The ground-state spin of Mn₇ as a centred wheel with 6 spokes

Sites 1…6 are Mn³⁺ (s = 2); site 7 is Mn²⁺ (s = 5/2). H = Σ J Sᵢ·Sⱼ over 12 bonds (model values, cm⁻¹):
J = 20 on 1–2, 1–6, 2–3, 3–4, 4–5, 5–6
J = 4 on 1–7, 2–7, 3–7, 4–7, 5–7, 6–7
Without diagonalizing, which total spin from 1/2 to 29/2 has the least energy E(S)? M is the total Sᶻ.

Bounds are rounded outwards (lower ones down, upper ones up). Differences and the percentage come from the printed bounds.

Lieb–Mattis fails on the loop 1–2–7–1, with its 3 antiferromagnetic bonds. A best collinear state turns 2, 4, 6 down and frustrates 1–7, 3–7, 5–7, for an energy −600 + 2×60 = −480 and |M| = 5/2.

S(A) sums the spins on the sites A, and a ⊗ b → c gives the sizes of two spins and of their sum. In a coupled state Sᵢ acts as gᵢS(A) (projection theorem), with g = 1 at first. Joining A to B adds the energy K times the product S(A)·S(B), where K = Σ J gᵢgⱼ over the bonds between them:
  Align S(1,5) to 4: g = 1/2.
  Align S(2,4) to 4: g = 1/2.
  S(2,4) with S₃, 4 ⊗ 2 → 2: product (6 − 20 − 6)/2 = −10, K = 2×20×(1/2) = 20, energy −200; g scales by (20 − 10)/6 = 5/3 and −2/3.
  S(2,3,4) with S₆, 2 ⊗ 2 → 4: product (20 − 6 − 6)/2 = 4, K = 0, energy 0; g scales by 1/2 and 1/2.
  S(1,5) with S(2,3,4,6), 4 ⊗ 4 → 0: product (0 − 20 − 20)/2 = −20, K = 2×20×(5/12)×(1/2) + 2×20×(1/2)×(1/2) = 55/3, energy −1100/3.
So min E ≤ −200 − 1100/3 = −1700/3, with S = 5/2 carried by S₇. A matrix-product state certifies E(3/2) ≤ −583.34. Any sector with a lower bound above that is out.

Split H − 42M into solvable pieces, whose minima add up to a lower bound. M′ is a piece's own M:
  8 S₁·S₂ − 14M′ is least at 2 ⊗ 2 → 1: 8×(−5) − 14×1 = −54; likewise S₁·S₆, S₂·S₃, S₃·S₄, S₄·S₅ and S₅·S₆
  5 S₁·S(2,6) is least at 2 ⊗ 4 → 2: 5×(−10) = −50; likewise S₂·S(1,3), S₃·S(2,4), S₄·S(3,5), S₅·S(4,6) and S₆·S(1,5)
  S(1,2,7)² − 7M′ is least at spin 5/2: 8.75 − 7×(5/2) = −8.75; likewise S(1,6,7)², S(2,3,7)², S(3,4,7)², S(4,5,7)² and S(5,6,7)²
Bonds in several pieces get their full J: 8 + 2×5 + 2 = 20 on 1–2; 2×2 = 4 on 1–7 (and bonds equivalent by symmetry). The pieces' fields total 2×14 + 2×7 = 42 on 1…6; 6×7 = 42 on 7. Subtract the squares' s(s+1) terms, 124.5. The sum is −6×54 − 6×50 − 6×8.75 − 124.5 = −801, so at M = S, E(S) ≥ −801 + 42S. That reaches −583.34 at S ≈ 5.18, and excludes S ≥ 11/2.

A moment bound minimizes ⟨H⟩ requiring only ⟨O†O⟩ ≥ 0 for spin polynomials O of a given degree (at degree 3, scalars and vectors on connected sites), and that S² acts as S(S+1) in the moments used. Optimality adds two facts about a sector's lowest state: ⟨[H, Sᵢ·Sⱼ×Sₖ]⟩ = 0, and ⟨[O, [H, O]]⟩ ≥ 0 for O = Σ c Sᵢ·Sⱼ. Certified bounds on E(S) (costs are for S = 3/2), with a dash where one wasn't run:
S | multiplets | degree 1 (4 moments, <0.1 s) ≥ | degree 2 (34, 0.1 s) ≥ | + optimality (34, 0.2 s) ≥ | + degree 3 (155, 0.7 s) ≥ | trial ≤
1/2 | 555 | −715.58 | −572.02 | −571.40 | −571.40 | −569.47
3/2 | 1020 | −725.14 | −585.27 | −584.75 | −583.48 | −583.34
5/2 | 1325 | −720.01 | −584.78 | −584.39 | −583.35 | −583.29
7/2 | 1440 | −701.24 | −561.28 | – | – | –
9/2 | 1380 | −669.02 | −524.03 | – | – | –
At S = 1/2 the degree 3 minimization didn't converge, so the previous column's bound is repeated.
The spins not listed are already excluded.

Degree 1 removes none; degree 2 removes S = 1/2, 7/2 and 9/2; optimality removes none; degree 3 removes none. E(3/2) is enclosed to 0.14 cm⁻¹ (0.024% of 583.34). The bounds don't decide between S = 3/2 and 5/2. The trial energy for S = 5/2 is 0.05 cm⁻¹ above that for 3/2, and E(5/2) is enclosed to 0.06.

Uncertified mean ⟨Sᶻᵢ⟩ at M = S = 3/2 in the last relaxation (trial state in brackets): −0.10 (−0.10) on {1…6}, 2.10 (2.10) on {7}.